Ground-state bootstrap of a double well coupled to three harmonic modes

On the whole of ℝ⁴, with ħ = 1, H = ½(p_x² + p_y² + p_z² + p_w²) + V and
  V = 0.25(x² − 1)² + (y − x²)² + 2z² + 2x²z² + 0.5w² + x²w².
Bound the ground energy E₀ on both sides.

Bounds, including derived ones, are rounded outwards (lower ones down, upper ones up). Widths, growth factors and percentages come from the printed numbers, and keep two significant digits.

Expanded, V = 1.25x⁴ + 2x²z² + x²w² − 2x²y − 0.5x² + y² + 2z² + 0.5w² + 0.25. The ground state is invariant under w → −w, z → −z and x → −x. The partial derivatives of V are
  V_x = 5x³ + 4xz² + 2xw² − 4xy − x
  V_y = −2x² + 2y
  V_z = 4x²z + 4z
  V_w = 2x²w + w
Stationarity, ⟨[H, O]⟩ = 0, gives
  O = xp_x: ⟨p_x²⟩ = 5⟨x⁴⟩ + 4⟨x²z²⟩ + 2⟨x²w²⟩ − 4⟨x²y⟩ − ⟨x²⟩
  O = yp_y: ⟨p_y²⟩ = −2⟨x²y⟩ + 2⟨y²⟩
  O = zp_z: ⟨p_z²⟩ = 4⟨x²z²⟩ + 4⟨z²⟩
  O = wp_w: ⟨p_w²⟩ = 2⟨x²w²⟩ + ⟨w²⟩
  O = p_y: −2⟨x²⟩ + 2⟨y⟩ = 0
So E₀ = ⟨ε⟩, with ε = 3.75x⁴ + 6x²z² + 3x²w² − 5x²y − x² + 2y² + 4z² + w² + 0.25.

Every state has ⟨O†O⟩ ≥ 0, and the ground state also has ⟨O†[H, O]⟩ ≥ 0, as O cannot lower its energy. For O = ∂_x + W, with a polynomial W, these are ⟨P⟩ ≥ 0 and ⟨N⟩ ≥ 0, where
  P = xV_x + W² − W_x, N = ½V_xx − 2WV_x + 0.5|∇W|², and likewise in the other variables.

From below:
  O = ∂_x + 0.4x: P₁ = 5x⁴ + 4x²z² + 2x²w² − 4x²y − 0.84x² − 0.4
  O = ∂_y + 1.4y − 1.4x²: P₂ = 1.96x⁴ − 5.92x²y + 3.96y² − 1.4
  O = ∂_z + 2z: P₃ = 4x²z² + 8z² − 2
  O = ∂_w + w: P₄ = 2x²w² + 2w² − 1
  ε − 0.5P₁ − 0.5P₂ − 0.5P₃ − 0.5P₄ = 0.27x⁴ + 2x²z² + x²w² − 0.04x²y − 0.58x² + 0.02y² + 2.65
This equals 2.3 + 2x²z² + x²w² + vᵀGv, where the positive pivots of G's Gaussian elimination show that it is a sum of squares:
  v = (y, x², 1), G = [0.02, −0.02, 0; −0.02, 0.27, −0.29; 0, −0.29, 0.35], pivots ≈ 0.020, 0.25, 0.014
Hence E₀ ≥ 2.3.

From above:
  O = ∂_x + 5.4x: N₅ = −54x⁴ − 43.2x²z² − 21.6x²w² + 43.2x²y + 18.3x² + 2z² + w² − 2y + 14.08
  O = ∂_y + 1.4y + 0.1x²: N₆ = 0.4x⁴ + 5.2x²y + 0.02x² − 5.6y² + 1.98
  O = ∂_z + 3.7z: N₇ = −29.6x²z² + 2x² − 29.6z² + 8.845
  O = ∂_w + 2.4w: N₈ = −9.6x²w² + x² − 4.8w² + 3.38
  −ε − 0.0886N₅ − 0.402N₆ − 0.142N₇ − 0.228N₈ + 0.399V_y = 0.8736x⁴ + 2.03072x²z² + 1.10256x²w² − 0.91792x²y − 1.93942x² + 0.2512y² + 0.026z² + 0.0058w² + 0.9752y − 4.320078
This equals −5.5 + 0.026z² + 2.03072x²z² + 0.0058w² + 1.10256x²w² + vᵀGv:
  v = (y, x², 1), G = [0.2512, −0.45896, 0.4876; −0.45896, 0.8736, −0.96971; 0.4876, −0.96971, 1.179922], pivots ≈ 0.25, 0.035, 0.056
Hence E₀ ≤ 5.5.

Give weight 1 to x, z and w and weight 2 to y and each momentum. Both conditions, for all O up to a total weight, and stationarity, for products of two such O, form a semidefinite program in the moments. Its least and greatest ⟨H⟩ bound E₀, and its duals are checked exactly. The width between the bounds is relative to the zero-point energy, E₀ − min V ≈ 3.16.

constraints | free moments | lower | upper | width | seconds
⟨V⟩ with position moments only | 14 | 0 | none | — | 0.08
weight 2, without ⟨O†[H, O]⟩ ≥ 0 | 13 | 2.32 | none | — | 0.1
weight 2 (15 operators) | 13 | 2.32 | 5.32 | 0.95 | 0.3
weight 3 (40 operators) | 41 | 3.1590 | 3.237 | 0.025 | 0.5
weight 4 (100 operators) | 96 | 3.164058 | 3.16444 | 1.2×10⁻⁴ | 3
weight 5 (216 operators) | 229 | 3.16409826 | 3.1641004 | 6.8×10⁻⁷ | 53

Trial states give E₀ ≤ 3.216 (Hartree product) and E₀ ≤ 3.16409898 (15 oscillator states a variable). The bootstrap's upper bound passes the first at weight 4.

With constraints left out at weight 4, each bound's distance from the opposite end of the best interval, [3.16409826, 3.16409898], grows by the factor in brackets:

restriction | lower | upper
momenta appear in no product | 3.136 (×690) | 4.25 (×3200)
no O above weight 2 mixes three variables | 3.164055 (×1.1) | 3.16482 (×2.1)
⟨O†O⟩ only without momenta | 2.87 (×7200) | 3.178 (×41)
no O of weight 4 acts on y | 3.16342 (×17) | 3.1701 (×18)
no O of weight 4 acts on w | 3.16335 (×18) | 3.176 (×35)

The same constraints bound other means. The further columns are uncertified.

mean of | certified at weight 4 | a loose optimum at weight 2, without ⟨O†[H, O]⟩ ≥ 0 | Hartree product state
y | [0.31145, 0.31179] | 1.18 | 0.28
x² | [0.31145, 0.31179] | 1.180 | 0.28
y² | [0.48327, 0.48351] | 1.75 | 0.43
z² | [0.22138, 0.22147] | 0.25 | 0.22
w² | [0.40267, 0.40296] | 0.50 | 0.40
x²y² | [0.19883, 0.19918] | not fixed | 0.12
z²w² | [0.08994, 0.09009] | not fixed | 0.089
y²w² | [0.18781, 0.18802] | not fixed | 0.17
x⁴ | [0.26472, 0.26517] | 1.392 | 0.21

The loose optimum has ⟨x⁴⟩/⟨x²⟩² = 1.00, as if |x| took a single value, while the true ratio is in [2.723, 2.734]. The covariance of x² and y² is in [0.04807, 0.04867], so they are correlated. A Gaussian with variances 0.26, 0.35, 0.22 and 0.4, centred at (0, 0.26, 0, 0), gives E₀ ≤ 3.2329, above the best upper bound by 2.2% of the zero-point energy.